Lower bounds from smaller clusters, for charges (+3, +3, −2, −2) of masses (3, 3, 2, 1) in a plane

Four point charges move in a continuous plane, with H = Σ pᵢ²/2mᵢ + Σᵢ<ⱼ qᵢqⱼ/rᵢⱼ and ħ = 1. Particles 1 to 4 have charges +3, +3, −2, −2 and masses 3, 3, 2, 1. E is the bottom of the spectrum, at zero total momentum, with identical particles symmetric in space. Labels such as 13 name groups of particles. Bound E by splitting H.

Bounds are rounded outwards (lower ones down, upper ones up). Gaps, and percentages of them, come from the printed numbers.

If H is split into pieces, E is at least the sum of their ground energies. An attraction −g/r with kinetic energy νk²/2, where the momentum k is conjugate to the separation, has the ground energy −2g²/ν. An isolated pair has ν = 1/mᵢ + 1/mⱼ:
attracting pairs | g | ν | energy alone
13, 23 | 6 | 5/6 | −86.4
14, 24 | 6 | 4/3 | −54

Drop the repulsions (12, 34) and divide each particle's kinetic energy equally among its attractions. Rounded down, the pairs get ν₁₃ = ν₂₃ = 5/12; ν₁₄ = ν₂₄ = 2/3, so E ≥ −2[2 × 36/(5/12) + 2 × 36/(2/3)] = −561.60. Better, particle 1 gives 0.87 to 13 and 0.13 to 14; 2 gives 0.87 to 23 and 0.13 to 24; 3 gives 0.5 to 13 and 0.5 to 23; 4 gives 0.5 to 14 and 0.5 to 24. Then ν₁₃ = ν₂₃ = 0.54; ν₁₄ = ν₂₄ = 0.5433, and E ≥ −2[2 × 36/0.54 + 2 × 36/0.5433] ≥ −531.72.

At zero total momentum p₁ can be eliminated, and any combination Σcₙpₙ with cⱼ − cᵢ = 1 (and c₁ = 0) is conjugate to the separation of i and j. A semidefinite program picks
k₁₃ = 0.59p₂ + p₃ + 0.39p₄, ν₁₃ = 0.658
k₁₄ = 0.35p₂ + 0.23p₃ + p₄, ν₁₄ = 0.848
k₂₃ = −0.59p₂ + 0.41p₃ − 0.2p₄, ν₂₃ = 0.658
k₂₄ = −0.35p₂ − 0.12p₃ + 0.65p₄, ν₂₄ = 0.848
To three decimals, Σνk² is 0.666p₂² + 0.826p₃² + 1.333p₄² + 0.666p₂·p₃ + 0.666p₂·p₄ + 0.663p₃·p₄, and twice the kinetic energy is 0.667p₂² + 0.833p₃² + 1.333p₄² + 0.667p₂·p₃ + 0.667p₂·p₄ + 0.667p₃·p₄. Unrounded, the latter minus the former is positive semidefinite. So E ≥ −2[2 × 36/0.658 + 2 × 36/0.848] ≥ −388.66.

A triple can also keep part of a repulsion. Each takes a positive part of the kinetic form, which fixes its three ν (rounded here, with their shares of the isolated values; the rest of each is spent in triples that lack that pair). Its energy is at least inf (hφ)/φ for its Hamiltonian h and any φ > 0 (Barta). Here log φ is a polynomial of 255 terms in compactified distances, and Bernstein expansions verify the infimum. With optimized shares:
134 (and likewise 234): potential −1.38/r₁₃ − 2.28/r₁₄ + 2/r₃₄, with ν₁₃ = 0.1965 (24%), ν₁₄ = 0.4177 (31%), ν₃₄ = 0.0956 (6.4%). Its pair 14 alone would have −24.89, and the triple is above −25.293.
123: potential −4.62/r₁₃ − 4.62/r₂₃ + 5.67/r₁₂, with ν₁₃ = 0.6137 (74%), ν₂₃ = 0.6137 (74%), ν₁₂ = 0.1715 (26%). Its pair 13 alone would have −69.56, and the triple is above −73.845.
124: potential −3.72/r₁₄ − 3.72/r₂₄ + 3.33/r₁₂, with ν₁₄ = 0.8180 (61%), ν₂₄ = 0.8180 (61%), ν₁₂ = 0.0649 (9.7%). Its pair 14 alone would have −33.83, and the triple is above −45.930.
So E ≥ −2 × 25.293 − 73.845 − 45.930 ≥ −170.37.

From above, 200 correlated Gaussians give E ≤ −146.89, in ball arithmetic. Relative to that energy:
pieces | E ≥ | gap | seconds
pairs, equal shares | −561.60 | 282% | –
pairs, tuned shares | −531.72 | 262% | –
pairs, mixed momenta | −388.66 | 165% | 0.04
triples | −170.37 | 16% | 260
Thus −170.37 ≤ E ≤ −146.89, from the row for triples. Triples close 90% of the gap that pairs leave.

The rest is uncertified. The triples' own trial energies add up to −168.47, so up to about 8.1% of their gap comes from bounding them, and the rest from the splitting. With the repulsions dropped, the best triples would give about −369. In the Gaussian state the repulsion is 72.5 (12) and 38.6 (34), or 46% of the pairs' gap of 241.77. Each triple's mean in that state exceeds its bound. The last column is the loss, relative to |E|, of the best splitting without that triple and its copies.
triple | mean | excess, over all copies | loss without it
134 (×2) | −18.237 | 14.112 | 26%
123 | −69.746 | 4.099 | 40%
124 | −40.674 | 5.256 | 22%

The relaxations' optimal ⟨1/r⟩, beside the Gaussian state's:
pairs | coupling | pairs' optimum | triples' optimum | Gaussians
12 | +9 | dropped | 7.8 | 8.06
13, 23 | −6 | 36.5 | 21 | 19.6
14, 24 | −6 | 28.3 | 16 | 14.2
34 | +4 | dropped | 7.3 | 9.64